Order of two Bloch levels at Y in an orthorhombic lattice with space group Pmn2₁

A particle in the infinite continuum has H = −∇² + V, with

V = 0.1 C₁ + 0.1 C₂ + 0.1 C₃ − 0.1 C₄
C₁ = cos y
C₂ = sin y cos z
C₃ = cos x cos z
C₄ = cos x sin z

The coordinates are the phases bᵢ·r of the cell's reciprocal basis, so ∇² = ∂x² + 0.75∂y² + 1.25∂z², with energies in units of ħ²b₁²/2m. Reciprocal vectors G = (h, j, l) have integer entries, and |G|² = h² + 0.75j² + 1.25l².

At Bloch vector k = (0, 1/2, 0), sector A is even under (x, y, z) → (−x, y, z) and (x + π, −y, z + π). Sector B is even under (−x, y, z), and odd under (−x + π, −y, z + π). Bound their lowest levels, E_A and E_B, and Δ = E_B − E_A.

Bounds and percentage ranges are rounded outwards (lower limits down, upper ones up). Percentages and bounds on Δ come from the printed numbers.

Term by term V ≥ −(0.1×1 + 0.1×1 + 0.1×1 + 0.1×1) = −0.4, and subdividing the cell proves V ≥ v = −0.269.

Sector A has symmetrized waves of kinetic energy 0.1875, 1.1875, 1.4375, …, of which ten are needed.

function | kinetic energy t | mean square
f₁ = cos(y/2) | 0.1875 | 1/2
f₂ = sin(y/2) cos z | 1.4375 | 1/4
f₃ = cos(3y/2) | 1.6875 | 1/2
f₄ = cos x cos(y/2) cos z | 2.4375 | 1/8
f₅ = cos x cos(y/2) sin z | 2.4375 | 1/8
f₆ = sin(3y/2) cos z | 2.9375 | 1/4
f₇ = cos x cos(3y/2) cos z | 3.9375 | 1/8
f₈ = cos x cos(3y/2) sin z | 3.9375 | 1/8
f₉ = cos(5y/2) | 4.6875 | 1/2
f₁₀ = sin(5y/2) cos z | 5.9375 | 1/4

C₁f₁ = (1/2) f₁ + (1/2) f₃
C₂f₁ = (1/2) f₂ + (1/2) f₆
C₃f₁ = f₄
C₄f₁ = f₅
Vf₁ = 0.05 f₁ + 0.05 f₂ + 0.05 f₃ + 0.1 f₄ − 0.1 f₅ + 0.05 f₆
C₁f₃ = (1/2) f₁ + (1/2) f₉
C₂f₃ = −(1/2) f₂ + (1/2) f₁₀
C₃f₃ = f₇
C₄f₃ = f₈
Vf₃ = 0.05 f₁ − 0.05 f₂ + 0.1 f₇ − 0.1 f₈ + 0.05 f₉ + 0.05 f₁₀

So f₁ has energy θ = 0.1875 + 0.05 = 0.2375, and squared couplings (after normalization) w₂ = 0.05²/2 = 0.00125, w₃ = 0.05² = 0.0025, w₄ = 0.1²/4 = 0.0025, w₅ = 0.1²/4 = 0.0025 and w₆ = 0.05²/2 = 0.00125. Orthogonal to f₁ and f₃, H ≥ t + v ≥ 1.1875 − 0.269 = 0.9185. So E = 0.2312 is a lower bound if the Schur complement of H − E on f₁ and f₃ is nonnegative. Each other function lowers that by at most the product of its couplings over t + v − E, which leaves 1/2 × [[a, b], [b, c]], with
a = 0.0063 − 0.00125/0.9373 − 0.005/1.9373 − 0.00125/2.4373 ≥ 0.00187
c = 1.4563 − 0.00125/0.9373 − 0.005/3.4373 − 0.0025/4.1873 − 0.00125/5.4373 ≥ 1.45268
|b| = |0.05 + 0.00125/0.9373| ≤ 0.05134
As a > 0 and ac ≥ b², E_A ≥ 0.2312. From above, f₁ + u f₃ has energy (0.2375 + 0.1 u + 1.6875 u²)/(1 + u²), and u = −0.034 gives E_A ≤ 0.2358.

Sector B starts at t = 0.1875, 1.1875, 1.4375, …, of which ten are needed.

function | t | mean square
g₁ = sin(y/2) | 0.1875 | 1/2
g₂ = cos(y/2) cos z | 1.4375 | 1/4
g₃ = sin(3y/2) | 1.6875 | 1/2
g₄ = cos x sin(y/2) sin z | 2.4375 | 1/8
g₅ = cos x sin(y/2) cos z | 2.4375 | 1/8
g₆ = cos(3y/2) cos z | 2.9375 | 1/4
g₇ = cos x sin(3y/2) sin z | 3.9375 | 1/8
g₈ = cos x sin(3y/2) cos z | 3.9375 | 1/8
g₉ = sin(5y/2) | 4.6875 | 1/2
g₁₀ = cos(5y/2) cos z | 5.9375 | 1/4

C₁g₁ = −(1/2) g₁ + (1/2) g₃
C₂g₁ = (1/2) g₂ − (1/2) g₆
C₃g₁ = g₅
C₄g₁ = g₄
Vg₁ = −0.05 g₁ + 0.05 g₂ + 0.05 g₃ − 0.1 g₄ + 0.1 g₅ − 0.05 g₆
C₁g₃ = (1/2) g₁ + (1/2) g₉
C₂g₃ = (1/2) g₂ − (1/2) g₁₀
C₃g₃ = g₈
C₄g₃ = g₇
Vg₃ = 0.05 g₁ + 0.05 g₂ − 0.1 g₇ + 0.1 g₈ + 0.05 g₉ − 0.05 g₁₀

Here θ = 0.1875 − 0.05 = 0.1375, and w₂ = 0.05²/2 = 0.00125, w₃ = 0.05² = 0.0025, w₄ = 0.1²/4 = 0.0025, w₅ = 0.1²/4 = 0.0025 and w₆ = 0.05²/2 = 0.00125. Keeping g₁ and g₃, with E = 0.1318 below 1.1875 − 0.269:
a = 0.0057 − 0.00125/1.0367 − 0.005/2.0367 − 0.00125/2.5367 ≥ 0.00154
c = 1.5557 − 0.00125/1.0367 − 0.005/3.5367 − 0.0025/4.2867 − 0.00125/5.5367 ≥ 1.55227
|b| = |0.05 − 0.00125/1.0367| ≤ 0.0488
As a > 0 and ac ≥ b², E_B ≥ 0.1318. From above, g₁ + u g₃ has energy (0.1375 + 0.1 u + 1.6875 u²)/(1 + u²), and u = −0.032 gives E_B ≤ 0.1359.

So far −0.104 ≤ Δ ≤ −0.0953, which already puts B lower. Now let P project on a sector's n functions of least kinetic energy, listed above or not. Ritz's upper bound ignores the rest. Schur's lower bound keeps the couplings to them, but lowers V to −0.269 among them. Aronszajn's lowers W = V + 0.269 ≥ 0 to WP(PWP)⁻¹PW, and also bounds the second level, which Temple's inequality needs.

sector | n | Ritz (upper) | Schur | Aronszajn | Temple | (upper − best lower)/splitting | time
A | 1 | 0.2375 | 0.2309 | 0.2310 | 0.2228 | 6.5% | 5 ms
A | 4 | 0.2365 | 0.2311 | 0.2312 | 0.2264 | 5.3% | 5 ms
A | 10 | 0.2319788 | 0.2319698 | 0.2319699 | 0.2319361 | 0.0089% | 5 ms
A | 22 | 0.2319719 | 0.2319703 | 0.2319703 | 0.2319609 | 0.0016% | 8 ms
B | 1 | 0.1375 | 0.1314 | 0.1315 | 0.1246 | 6.0% | 5 ms
B | 4 | 0.1366 | 0.1317 | 0.1318 | 0.1284 | 4.8% | 7 ms
B | 10 | 0.1323277 | 0.1323201 | 0.1323203 | 0.1322977 | 0.0074% | 5 ms
B | 22 | 0.1323219 | 0.1323206 | 0.1323206 | 0.1323144 | 0.0013% | 6 ms

Hence −0.0996513 ≤ Δ ≤ −0.0996484, and B is lower. Among all the levels at this k (uncertified), E_A is band 2 and E_B is band 1.

First-order perturbation theory gives Δ = −0.1. Second order gives 0.2375 − 0.00125/1.25 − 0.0025/1.5 − 0.005/2.25 − 0.00125/2.75 ≈ 0.232157 for A, which is provably too high, by about 0.19% of |Δ|. For B it gives 0.1375 − 0.00125/1.25 − 0.0025/1.5 − 0.005/2.25 − 0.00125/2.75 ≈ 0.132157, which is provably too low, by 0.16% to 0.17% of |Δ|.

Against E_B ≈ 0.132320650 (from a more precise calculation), at n = 10 the Ritz value, 0.132327639, is 0.000006989 too high and the Schur bound, 0.132320193, is 0.000000457 too low. The omitted part of the state has mean kinetic energy 4.5 and mean potential −0.003 (uncertified), where the bound assumes −0.269. Giving every omitted function the least of their kinetic energies, 3.9375, makes the Schur bound 0.132318459, which multiplies its error by 4.8. Using the floor −0.4 instead makes the Schur bound 0.132319947, which multiplies its error by 1.5.